Temple and Schur bounds for Fe₃Gd as an open chain of 4

Site 1 is Gd³⁺ (s = 7/2); sites 2, 3, 4 are Fe³⁺ (s = 5/2). H = Σ J Sᵢ·Sⱼ over 3 bonds (model values, cm⁻¹):
J = 60 on 2–3, 3–4
J = −1 on 1–2
Bound E(S), the lowest energy of total spin S, and find the ground state's spin.

Bounds are rounded outwards (lower ones down, upper ones up), and the squared elements w and the terms of Schur's sum are rounded up. Errors and differences come from the printed numbers.

With S(…) summing spins, H is H₀ = 60 S(2,4)·S₃ plus V = −S₁·S₂. If S(2,4) and S(2,3,4) have spins a and b, H₀ has Kambe's levels ε = −30 a(a+1) + 30 b(b+1) − 262.5. Also −S₁·S₂ ≥ −(7/2)×(5/2) = −8.75.

By Weyl, a sector's nth level is at least its nth ε − 8.75; ρ is this bound for n = 2. Its first Kambe state has ⟨H⟩ = η ≥ E, where each bond of V adds J × projection factors × the dot product of the groups it joins. V's squared elements w to other states follow from 6j symbols, and only nonzero ones are listed. Temple gives E ≥ η − Σw/(ρ − η) if η < ρ. The Schur complement gives E ≥ L if L < ρ and Σ w/(ε − 8.75 − L) ≤ η − L.

S = 6, 21 multiplets: (a, b) = (5, 5/2) at ε = −900, (5, 7/2) at −690, (4, 5/2) at −600, (5, 9/2) at −420, …
  η = −900 − 1×(6/7)×(35/4) = −907.5, and ρ = −698.75.
  To (5, 7/2) at −690: w = 45/8 = 5.625
  To (4, 5/2) at −600: w < 1.9098
  To (4, 7/2) at −390: w < 0.069445
  Temple: E ≥ −907.5 − 7.604245/208.75 ≥ −907.5365.
  Schur: L = −907.5335 works, as 5.625/208.7835 + 1.9098/298.7835 + 0.069445/508.7835 ≤ 0.026942 + 0.006392 + 0.000137 = 0.033471 ≤ 0.0335.

S = 5, 25 multiplets: (a, b) = (5, 5/2) at ε = −900, (4, 3/2) at −750, (5, 7/2) at −690, (4, 5/2) at −600, …
  η = −900 − 1×(6/7)×(11/4) = −12633/14, between −902.35715 and −902.35714, and ρ = −758.75.
  To (4, 3/2) at −750: w < 8.556
  To (5, 7/2) at −690: w < 7.462
  To (4, 5/2) at −600: w < 0.1887
  To (4, 7/2) at −390: w < 0.09213
  Temple: E ≥ −902.35715 − 16.29883/143.60714 ≥ −902.4707.
  Schur: L = −902.4542 works, as 8.556/143.7042 + 7.462/203.7042 + 0.1887/293.7042 + 0.09213/503.7042 ≤ 0.05954 + 0.03664 + 0.00065 + 0.00019 = 0.09702 ≤ 0.09705.

S = 4, 27 multiplets: (a, b) = (5, 5/2) at ε = −900, (4, 3/2) at −750, (5, 7/2) at −690, (3, 1/2) at −600, …
  η = −900 − 1×(6/7)×(−9/4) = −12573/14, between −898.071429 and −898.071428, and ρ = −758.75.
  To (4, 3/2) at −750: w < 10.084
  To (5, 7/2) at −690: w < 6.8878
  To (4, 5/2) at −600: w < 0.12628
  To (4, 7/2) at −390: w < 0.085035
  Temple: E ≥ −898.071429 − 17.183115/139.321428 ≥ −898.1948.
  Schur: L = −898.1789 works, as 10.084/139.4289 + 6.8878/199.4289 + 0.12628/289.4289 + 0.085035/499.4289 ≤ 0.072324 + 0.034538 + 0.000437 + 0.000171 = 0.10747 ≤ 0.107471.

S = 3, 26 multiplets: (a, b) = (5, 5/2) at ε = −900, (4, 3/2) at −750, (5, 7/2) at −690, (3, 1/2) at −600, …
  η = −900 − 1×(6/7)×(−25/4) = −12525/14, between −894.64286 and −894.64285, and ρ = −758.75.
  To (4, 3/2) at −750: w < 7.639
  To (5, 7/2) at −690: w < 5.052
  To (4, 5/2) at −600: w < 0.9744
  To (4, 7/2) at −390: w < 0.06236
  Temple: E ≥ −894.64286 − 13.72776/135.89285 ≥ −894.7439.
  Schur: L = −894.7284 works, as 7.639/135.9784 + 5.052/195.9784 + 0.9744/285.9784 + 0.06236/495.9784 ≤ 0.05618 + 0.02578 + 0.00341 + 0.00013 = 0.0855 ≤ 0.08554.

Diagonalization certifies −907.532439 ≤ E(6) ≤ −907.532438. Errors from that upper end, relative to η − E ≈ −907.5 + 907.532438 = 0.032438, with Schur and Ritz keeping the lowest Kambe states exactly:
  Weyl: ≥ −908.75 (3754%)
  Temple: ≥ −907.5365 (13%)
  1 state: ≥ −907.5335 (3.3%), ≤ −907.5 (100%)
  2 states: ≥ −907.532504 (0.20%), ≤ −907.5262 (19%)
  3 states: ≥ −907.532441 (<0.01%), ≤ −907.53228 (0.49%)
  5 states: ≥ −907.532439 (<0.01%), ≤ −907.532437 (<0.01%)
Second-order perturbation theory, −907.5 − 5.625/210 − 1.9098/300 − 0.069445/510 ≈ −907.53329, is too low by 2.6% of η − E.

For other spins Weyl gives E(1) ≥ −908.75 from (5, 5/2), E(2) ≥ −908.75 from (5, 5/2), E(0) ≥ −698.75 from (5, 7/2), and no less for the rest. Schur improves that to E(1) ≥ −890.3738 and E(2) ≥ −892.1214. So S = 6 is lowest, by between −902.4542 + 907.532438 = 5.078238 and −902.35714 + 907.532439 = 5.175299 cm⁻¹.